A ladder of bounds on the lowest ¹Ag, ³B₃u and ¹B₃u levels of He₂H₂⁴⁺ (square, R = 0.8 bohr)

Two electrons move in the continuum around fixed nuclei: He(1), H(1), He(2) and H(2) go round a square of side R, where R = 0.8. In atomic units Ĥ = h₁ + h₂ + 1/r₁₂, with h = −∇²/2 − 2/r_He(1) − 1/r_H(1) − 2/r_He(2) − 1/r_H(2). Energies omit the nuclear repulsion, 4·2/0.8 + 1/1.1314 + 4/1.1314 ≈ 14.419. The point group is D2h, with He(1) at (0.57, 0, 0), H(1) at (0, 0.57, 0), He(2) at (−0.57, 0, 0) and H(2) at (0, −0.57, 0). In each of the sectors ¹Ag (totally symmetric), ³B₃u (transforming like x) and ¹B₃u, the levels are E₀ ≤ E₁ ≤ …, with each multiplet counted once. Enclose E₀.

Bounds are rounded outwards (lower ones and ρ down, upper ones up). Percentage gaps come from the printed numbers.

The simplest bound unites the centres. With the hydrogen-like g_A = −∇²/2 − 6/r_A, h = (1/3)g_He(1) + (1/6)g_H(1) + (1/3)g_He(2) + (1/6)g_H(2), so dropping the repulsion and filling each g's shells gives at least −36 for singlets (1s²) and −22.5 for triplets (1s 2s). The states of h below −0.93 are counted by the eigenvalues above 1 of its Birman–Schwinger kernel. Expanding that in 2024 Sturmians, with a bound on the rest, shows that eigenvalue number 30 is at most 0.955, so there are only 29: 7×ag + 5×b₃u + 5×b₂u + 5×b₁u + 2×b₁g + 2×b₂g + 2×b₃g + au. Gaussian orbitals |i⟩ approximate those, and 3×ag + b₁g + b₂g + b₃g + b₃u + b₁u + b₂u more allow for correlation. Bounds on their residuals prove h ≥ Σ eᵢ|i⟩⟨i| − 0.93(1 − P), where P projects on all 38. These are the main ones used below, with their radius about the centre of charge, their mean inverse distance from each kind of centre (which shows where they sit) and their e:

orbital | √⟨r²⟩ | ⟨1/r_He(1)⟩ | ⟨1/r_H(1)⟩ | e
1ag | 0.716 | 1.66 | 1.46 | −6.931
1b₃u | 0.947 | 1.68 | 1.08 | −4.800
2ag | 1.8 | 0.73 | 0.71 | −2.667
3ag | 1.6 | 0.88 | 0.84 | −2.287
2b₃u | 2.3 | 0.65 | 0.54 | −1.996
3b₃u | 3.1 | 0.40 | 0.39 | −1.156
4b₃u | 3.2 | 0.37 | 0.36 | −1.118

¹Ag has 10·11/2 (ag⊗ag) + 6·7/2 (b₃u⊗b₃u) + 6·7/2 (b₂u⊗b₂u) + 6·7/2 (b₁u⊗b₁u) + 3·4/2 (b₁g⊗b₁g) + 3·4/2 (b₂g⊗b₂g) + 3·4/2 (b₃g⊗b₃g) + 1·2/2 (au⊗au) = 137 configurations. ³B₃u has 10·6 (ag⊗b₃u) + 6·3 (b₂u⊗b₁g) + 6·3 (b₁u⊗b₂g) + 3·1 (b₃g⊗au) = 99 configurations. ¹B₃u has 10·6 (ag⊗b₃u) + 6·3 (b₂u⊗b₁g) + 6·3 (b₁u⊗b₂g) + 3·1 (b₃g⊗au) = 99 configurations. Without repulsion a configuration has its bare energy, the sum of its e. A state with an electron outside P is only known to lie above −6.931 − 0.93 = −7.861, a ceiling on every bound from these orbitals. Bazley's projection restores part of the repulsion: by Cauchy–Schwarz, 1/r₁₂ is at least the operator that is (Q r₁₂ Q)⁻¹ on a set Q of configurations and 0 elsewhere, so that replacement lowers every level.

Alone in Q, a configuration is lifted by 1/⟨r₁₂⟩, which is less than its true ⟨1/r₁₂⟩, while the others stay at their bare energies. The lowest few are:

sector | configuration | bare | ⟨r₁₂⟩ | bare + 1/⟨r₁₂⟩ | ⟨1/r₁₂⟩
¹Ag | (1ag)² | −6.931 − 6.931 = −13.862 | 0.9257 | −12.78 | 1.40
¹Ag | (1b₃u)² | −4.800 − 4.800 = −9.600 | 1.203 | −8.77 | 1.18
¹Ag | 1ag 2ag | −6.931 − 2.667 = −9.598 | 1.781 | −9.04 | 0.774
¹Ag | 1ag 3ag | −6.931 − 2.287 = −9.218 | 1.594 | −8.59 | 0.836
³B₃u | 1ag 1b₃u | −6.931 − 4.800 = −11.731 | 1.293 | −10.96 | 0.883
³B₃u | 1ag 2b₃u | −6.931 − 1.996 = −8.927 | 2.253 | −8.48 | 0.529
³B₃u | 1ag 3b₃u | −6.931 − 1.156 = −8.087 | 2.963 | −7.75 | 0.391
³B₃u | 1ag 4b₃u | −6.931 − 1.118 = −8.049 | 3.110 | −7.73 | 0.369
¹B₃u | 1ag 1b₃u | −6.931 − 4.800 = −11.731 | 0.8792 | −10.59 | 1.52
¹B₃u | 1ag 2b₃u | −6.931 − 1.996 = −8.927 | 2.240 | −8.48 | 0.598
¹B₃u | 1ag 3b₃u | −6.931 − 1.156 = −8.087 | 2.962 | −7.75 | 0.394
¹B₃u | 1ag 4b₃u | −6.931 − 1.118 = −8.049 | 3.110 | −7.73 | 0.370

With Q made of all configurations of the lowest orbitals (49 s in all), each sector's first two levels are bounded as follows:

orbitals | size of Q in ¹Ag | E₀ ≥ | E₁ ≥ | size of Q in ³B₃u | E₀ ≥ | E₁ ≥ | size of Q in ¹B₃u | E₀ ≥ | E₁ ≥
1 | 1 | −12.782 | −9.600 | 0 | −11.731 | −8.927 | 0 | −11.731 | −8.927
2 | 2 | −12.748 | −9.598 | 1 | −10.958 | −8.927 | 1 | −10.594 | −8.927
3 | 3 | −12.735 | −9.598 | 1 | −10.958 | −8.927 | 1 | −10.594 | −8.927
4 | 4 | −12.729 | −9.598 | 1 | −10.958 | −8.927 | 1 | −10.594 | −8.927
6 | 9 | −12.701 | −9.007 | 3 | −10.936 | −8.927 | 3 | −10.574 | −8.927
9 | 13 | −12.696 | −8.998 | 8 | −10.926 | −8.471 | 8 | −10.538 | −8.450
13 | 22 | −12.690 | −8.995 | 12 | −10.926 | −8.471 | 12 | −10.537 | −8.450
29 | 83 | −12.679 | −8.972 | 57 | −10.917 | −8.457 | 57 | −10.520 | −8.434
33 | 106 | −12.641 | −8.934 | 77 | −10.899 | −8.451 | 77 | −10.483 | −8.426
38 | 137 | −12.608 | −8.920 | 99 | −10.881 | −8.433 | 99 | −10.421 | −8.394

For a normalized ψ of K symmetrized correlated Gaussians, λ = ⟨Ĥ⟩ is an upper bound and r = (Ĥ − λ)ψ is the residual. If λ < ρ ≤ E₁, then (Ĥ − E₀)(Ĥ − ρ) ≥ 0, which gives Temple's E₀ ≥ λ − ‖r‖²/(ρ − λ). Even with half its kinetic energy, h is certified to stay above −9. So with T the electrons' kinetic energy and any s > 0, Ĥ + c ≥ (T + s)/2 for c = 18 + s/2. Dividing the product by Ĥ + c discounts the residual's short wavelengths, and gives the weighted bound E₀ ≥ λ − μ(ρ + c)/(ρ − λ) for a certified μ ≥ 2⟨r|(T + s)⁻¹|r⟩. Both norms are rounded up far enough to cover the rounding of λ.

¹Ag has ρ = −8.92, s = 5 and c = 20.5:

K | λ | ‖r‖² | μ | Temple's bound | weighted bound | seconds
2 | −12.429 | 10.2 | 0.229 | −15.34 | −13.185 | 0.2
4 | −12.504 | 6.92 | 0.0874 | −14.44 | −12.787 | 0.4
8 | −12.5361 | 5.29 | 0.0282 | −14.00 | −12.6265 | 0.9
16 | −12.5455 | 2.77 | 0.00621 | −13.310 | −12.5654 | 2.0
32 | −12.54793 | 1.23 | 0.000856 | −12.887 | −12.55067 | 5.1
64 | −12.548214 | 0.371 | 8.49×10⁻⁵ | −12.651 | −12.548485 | 15
128 | −12.5482421 | 0.159 | 8.08×10⁻⁶ | −12.5921 | −12.5482679 | 51

In the last row ρ − λ = 3.6282421, so the weighted bound subtracts 8.08×10⁻⁶·11.58/3.6282421 ≤ 0.0000258.

³B₃u has ρ = −8.433, s = 5 and c = 20.5:

K | λ | ‖r‖² | μ | Temple's bound | weighted bound | seconds
2 | −10.738 | 12.6 | 0.243 | −16.21 | −12.011 | 0.2
4 | −10.822 | 7.95 | 0.0818 | −14.15 | −11.236 | 0.4
8 | −10.855 | 5.48 | 0.0253 | −13.12 | −10.982 | 0.8
16 | −10.8645 | 2.47 | 0.00508 | −11.89 | −10.8898 | 1.9
32 | −10.86642 | 1.21 | 0.000734 | −11.364 | −10.87006 | 5.2
64 | −10.866699 | 0.516 | 7.97×10⁻⁵ | −11.079 | −10.867095 | 15
128 | −10.8667251 | 0.171 | 8.56×10⁻⁶ | −10.9370 | −10.8667676 | 52

In the last row ρ − λ = 2.4337251, so the weighted bound subtracts 8.56×10⁻⁶·12.067/2.4337251 ≤ 0.0000425.

¹B₃u has ρ = −8.394, s = 5 and c = 20.5:

K | λ | ‖r‖² | μ | Temple's bound | weighted bound | seconds
2 | −10.171 | 11.4 | 0.272 | −16.59 | −12.025 | 0.2
4 | −10.265 | 7.51 | 0.112 | −14.28 | −10.990 | 0.4
8 | −10.308 | 5.40 | 0.0392 | −13.13 | −10.556 | 0.8
16 | −10.3227 | 3.15 | 0.00854 | −11.96 | −10.3764 | 1.8
32 | −10.32601 | 1.32 | 0.00128 | −11.010 | −10.33404 | 4.8
64 | −10.326483 | 0.526 | 0.000117 | −10.599 | −10.327216 | 14
128 | −10.3265223 | 0.177 | 1.33×10⁻⁵ | −10.4182 | −10.3266057 | 48

In the last row ρ − λ = 1.9325223, so the weighted bound subtracts 1.33×10⁻⁵·12.106/1.9325223 ≤ 0.0000834.

Here are the lower bounds together. In brackets is each one's gap to the best upper bound, relative to the ionization energy (the ion's ground energy, from a separate trial function, less this level's upper bound: −6.930 + 12.548 = 5.618 for ¹Ag, −6.930 + 10.866 = 3.936 for ³B₃u, −6.930 + 10.326 = 3.396 for ¹B₃u).

method | ¹Ag | ³B₃u | ¹B₃u
united centres | −36 (417%) | −22.5 (296%) | −36 (756%)
bare | −13.862 (23%) | −11.731 (22%) | −11.731 (41%)
Bazley, one configuration | −12.782 (4.2%) | −10.958 (2.3%) | −10.594 (7.9%)
Bazley, 38 orbitals | −12.608 (1.1%) | −10.881 (0.36%) | −10.421 (2.8%)
Temple | −12.5921 (0.78%) | −10.9370 (1.8%) | −10.4182 (2.7%)
weighted | −12.5482679 (0.00046%) | −10.8667676 (0.0011%) | −10.3266057 (0.0025%)
E₀ ∈ | [−12.5482679, −12.5482421] | [−10.8667676, −10.8667251] | [−10.3266057, −10.3265223]

³B₃u − ¹Ag is in [1.6814745, 1.6815428], and the first row whose bound on ³B₃u proves that order is "bare". ¹B₃u − ¹Ag is in [2.2216364, 2.2217456], and the first row whose bound on ¹B₃u proves that order is "bare". Adding at least 14.419 for the centres puts ¹Ag above 1.870, at least 5.870 above separated ground-state He⁺ + He⁺ + H⁺ + H⁺ (−2 − 2 = −4). Adding at least 14.419 for the centres puts ³B₃u above 3.552, at least 7.552 above separated ground-state He⁺ + He⁺ + H⁺ + H⁺. The lowest triplet is ³B₃u, as the same methods give ³B₂u ≥ −9.982, ³B₁u ≥ −9.468, ³Ag ≥ −8.998 and at least −8.401 in every other sector. The last trial functions have these means, which are not bounds (Σ runs over the electrons, and equivalent centres are averaged):

state | kinetic energy | r₁₂ | 1/r₁₂ | Σ1/r_He(1) | Σ1/r_H(1)
¹Ag | 4.839 | 1.02 | 1.231 | 3.228 | 2.853
³B₃u | 6.326 | 1.35 | 0.841 | 3.265 | 2.486
¹B₃u | 5.718 | 1.03 | 1.285 | 3.091 | 2.482